Weighted cluster bounds for the spinless t–V model on the comb at n = 1/3

Spinless fermions move on an infinite one-dimensional lattice with sites A and B in each cell. Each cell's bonds, with the far end's cell offset in brackets, are of two types:
  α (backbone): A–A(1)
  β (teeth): A–B
Coordination numbers are 3 for A, and 1 for B.

  H = Σ_bonds [−t T_ij + V n_i n_j],

with T_ij = c†_i c_j + h.c. and n_i = c†_i c_i. Here t = 1 and V = 6. There are n = 1/3 fermions per site, or 2/3 per cell, and e is the ground-state energy per site. How well do clusters of 2 to 14 sites bound e from below?

Bounds are rounded outwards (lower ones down, upper ones up), and levels are rounded down unless marked “about”. Unless stated otherwise, gaps and percentages come from the printed numbers.

Single bonds. Sharing each site's terms equally among its bonds writes H − μ Σ n_i, with μ = −1.7, as a sum of two-site operators h.
  α, 1 per cell (1 = A, 2 = A): h = −T_12 + 6 n_1 n_2 + (17/30)(n_1 + n_2). With N = 0 to 2 fermions the lowest levels are 0, −13/30 and 107/15.
  β, 1 per cell (1 = A, 2 = B): h = −T_12 + 6 n_1 n_2 + (17/30) n_1 + 1.7 n_2. The levels are 0, 17/15 − (1/30)√1189 ≥ −0.0161 and 124/15.
A cell has ⟨Σ n_i⟩ = 2/3, so e ≥ [−0.4334 − 0.0161 − 1.7 × 2/3]/2 ≥ −0.7915.

Upper bounds come from trial states. Uncorrelated sites, filled at random, have energy 2/3. A Hartree–Fock state in a tripled cell (densities that differ by up to 0.73 on equivalent sites) gives e ≤ −0.32355. Matrix-product states of bond dimension 16, 40 and 100 give e ≤ −0.38023, −0.38042 and −0.38043. A gap is the distance from a lower bound to −0.38043, relative to the energy 2/3 + 0.38043 ≈ 1.04710 gained over the uncorrelated sites.

Anderson's clusters. Averaging a ground state over the lattice's symmetries keeps its energy and gives equivalent terms equal means. So if a cluster operator h has the same total coefficient, for each type of term, as one cell of H − μ Σ n_i, then 2e − (2/3)μ = ⟨h⟩, which is at least the lowest level λ of h over all sectors of particle number. Each bound has its own best μ, and a cluster's means refer to a mixture of the lowest states of h with the right density. The table gives the lower bound on e when each total is shared equally, and when the shares are optimized. Sites are named by position, so B1 is site B of cell 1.
row | sites | shape | bonds | largest sector | equal weights | optimized | gap | seconds
(a) | A0 B0 A1 | path | 1α 1β | 3 | −0.69994 | −0.66796 | 27% | <0.1
(b) | A0 B0 A1 B1 | path | 1α 2β | 6 | −0.55085 | −0.55085 | 16% | <0.1
(c) | A0 A1 B1 A2 | star | 2α 1β | 6 | −0.58871 | −0.50360 | 12% | <0.1
(d) | A0 B0 A1 B1 A2 | tree | 2α 2β | 10 | −0.48295 | −0.44700 | 6.4% | <0.1
(e) | A0 B0 A1 B1 A2 B2 | tree | 2α 3β | 20 | −0.47101 | −0.42980 | 4.7% | <0.1
(f) | A0 A1 B1 A2 B2 A3 | tree | 3α 2β | 20 | −0.48876 | −0.41699 | 3.5% | <0.1
(g) | A0 B0 A1 B1 A2 B2 A3 | tree | 3α 3β | 35 | −0.46994 | −0.41238 | 3.1% | 0.1
(h) | A0 B0 A1 B1 A2 B2 A3 B3 | tree | 3α 4β | 70 | −0.43633 | −0.40762 | 2.6% | <0.1
(i) | A0 A1 B1 A2 B2 A3 B3 A4 | tree | 4α 3β | 70 | −0.47198 | −0.40135 | 2.0% | 0.1
(j) | A0 B0 A1 B1 A2 B2 A3 B3 A4 | tree | 4α 4β | 126 | −0.44439 | −0.39929 | 1.8% | 0.3
(k) | A0 B0 A1 B1 A2 B2 A3 B3 A4 B4 | tree | 4α 5β | 252 | −0.42488 | −0.39726 | 1.6% | 0.4
(l) | A0 A1 B1 A2 B2 A3 B3 A4 B4 A5 | tree | 5α 4β | 252 | −0.44659 | −0.39482 | 1.4% | 0.5
(m) | A0 B0 A1 B1 A2 B2 A3 B3 A4 B4 A5 B5 | tree | 5α 6β | 924 | −0.41753 | −0.39238 | 1.1% | 1
(n) | A0 A1 B1 A2 B2 A3 B3 A4 B4 A5 B5 A6 | tree | 6α 5β | 924 | −0.43818 | −0.38980 | 0.89% | 1
(o) | A0 B0 A1 B1 A2 B2 A3 B3 A4 B4 A5 B5 A6 B6 | tree | 6α 7β | 3432 | −0.41042 | −0.38881 | 0.80% | 5
(p) | A0 A1 B1 A2 B2 A3 B3 A4 B4 A5 B5 A6 B6 A7 | tree | 7α 6β | 3432 | −0.42778 | −0.38754 | 0.68% | 5
With equal weights (f), (i), (j), (l), (n) and (p) each lose to some smaller cluster. Optimized, (h) with 8 sites beats every equal-weight row.

Number the sites as listed, from 1. Row (a) has bonds α 13, β 12. Its optimized weights, at μ = 0.74, round to
  h = −T_13 − T_12 + 6 n_1 n_3 + 6 n_1 n_2 + 0.06 n_1 − 0.8 n_3 − 0.74 n_2.
With 0, 1, 2, … fermions the lowest levels are about 0.00, −1.829, −1.821, 10.52. The proved minimum gives e ≥ [−1.82940 + 0.74 × 2/3]/2 ≥ −0.66804. A separate certificate, not shown, has less rounded coefficients, and its own minimum over all particle numbers gives −0.66796.

Row (e) has bonds α 13 35, β 12 34 56. Its optimized weights, at μ = 0.11, round to
  h = −(T_13 + T_35)/2 − 0.49(T_12 + T_56)/2 − 0.51 T_34 + 6(n_1 n_3 + n_3 n_5)/2 + 4.01(n_1 n_2 + n_5 n_6)/2 + 1.99 n_3 n_4 − 0.16(n_1 + n_5)/2 + 0.05 n_3 + 0.07(n_2 + n_6)/2 − 0.18 n_4.
The levels are about 0.00, −0.931, −0.934, −0.933, 1.02, 3.55, 11.78. The proved minimum gives e ≥ [−0.93365 + 0.11 × 2/3]/2 ≥ −0.43016. A separate certificate with less rounded coefficients gives −0.42980.

Row (f) has bonds α 12 24 46, β 23 45. Its optimized weights, at μ = 0.08, round to
  h = −0.19(T_12 + T_46)/2 − 0.81 T_24 − (T_23 + T_45)/2 + 4.27(n_1 n_2 + n_4 n_6)/2 + 1.73 n_2 n_4 + 6(n_2 n_3 + n_4 n_5)/2 − 0.55(n_1 + n_6)/2 + 0.47(n_2 + n_4)/2 − 0.08(n_3 + n_5)/2.
The levels are about 0.00, −0.885, −0.888, −0.888, −0.841, 3.88, 11.84. The proved minimum gives e ≥ [−0.88837 + 0.08 × 2/3]/2 ≥ −0.41752. A separate certificate with less rounded coefficients gives −0.41699.

Row (j) has bonds α 13 35 57 79, β 12 34 56 78. In its certificate, at μ = 0.05, h is the sum over rows of the coefficient times the average of the operators.
operators | equal share | mean at equal shares (uncertified) | optimized coefficient, rounded
T_ij on α bonds, total −1:
  T_13 | 1/4 | 0.42 | −0.13
  T_35 | 1/4 | 0.26 | −0.47
  T_57 | 1/4 | 0.22 | −0.39
  T_79 | 1/4 | 0.64 | −0.01
T_ij on β bonds, total −1:
  T_12 | 1/4 | 0.72 | −0.06
  T_34 | 1/4 | 0.45 | −0.28
  T_56 | 1/4 | 0.50 | −0.41
  T_78 | 1/4 | 0.62 | −0.25
n_i n_j on α bonds, total 6:
  n_1 n_3 | 1/4 | 0.01 | 1.3
  n_3 n_5 | 1/4 | 0.01 | 1.9
  n_5 n_7 | 1/4 | 0.02 | 1.75
  n_7 n_9 | 1/4 | 0.001 | 1.05
n_i n_j on β bonds, total 6:
  n_1 n_2 | 1/4 | 0.002 | 0.51
  n_3 n_4 | 1/4 | 0.001 | 1.81
  n_5 n_6 | 1/4 | 0.004 | 2.14
  n_7 n_8 | 1/4 | 0.001 | 1.54
n_i on A, total −0.05:
  n_1 | 1/5 | 0.37 | −0.09
  n_3 | 1/5 | 0.28 | 0.03
  n_5 | 1/5 | 0.20 | 0.18
  n_7 | 1/5 | 0.40 | −0.02
  n_9 | 1/5 | 0.29 | −0.15
n_i on B, total −0.05:
  n_2 | 1/4 | 0.44 | 0.01
  n_4 | 1/4 | 0.25 | −0.03
  n_6 | 1/4 | 0.48 | −0.05
  n_8 | 1/4 | 0.27 | 0.02
The levels are about 0.00, −0.70, −0.828, −0.834, −0.833, −0.815, −0.23, 2.06, 5.63, 11.90. The proved minimum gives e ≥ [−0.83383 + 0.05 × 2/3]/2 ≥ −0.40025. A separate certificate with less rounded coefficients gives −0.39929. Equal weights let ⟨T_79⟩ exceed ⟨T_57⟩ by 0.42, and the optimum brings both to about 0.32.

Reweighting (j) gains 0.04510, or 71% of its gap at equal weights. By the unrounded bounds of separate runs, reweighting only T_ij gives 65% of that gain, only n_i gives 41% and only n_i n_j gives 13%. Reweighting all but T_ij gives 53%, all but n_i gives 82% and all but n_i n_j gives 95%.

The gap 0.01886 of (j) splits among the terms of H by the difference of their uncertified means:
term | coefficient per site | mean in the bound | in the best trial state | part of the gap
T_ij on α bonds | −0.5 | 0.32104 | 0.28753 | 0.0168
T_ij on β bonds | −0.5 | 0.56099 | 0.55399 | 0.0035
n_i n_j on α bonds | 3 | 0.01094 | 0.01126 | 0.0010
n_i n_j on β bonds | 3 | 0.00297 | 0.00218 | −0.0024

Result: −0.38754 ≤ e ≤ −0.38043, a gap of 0.68%. The lower bound comes from row (p), by a separate certificate that is not shown. The best mean-field energy found, −0.32355, is too high by 0.05688 to 0.06399.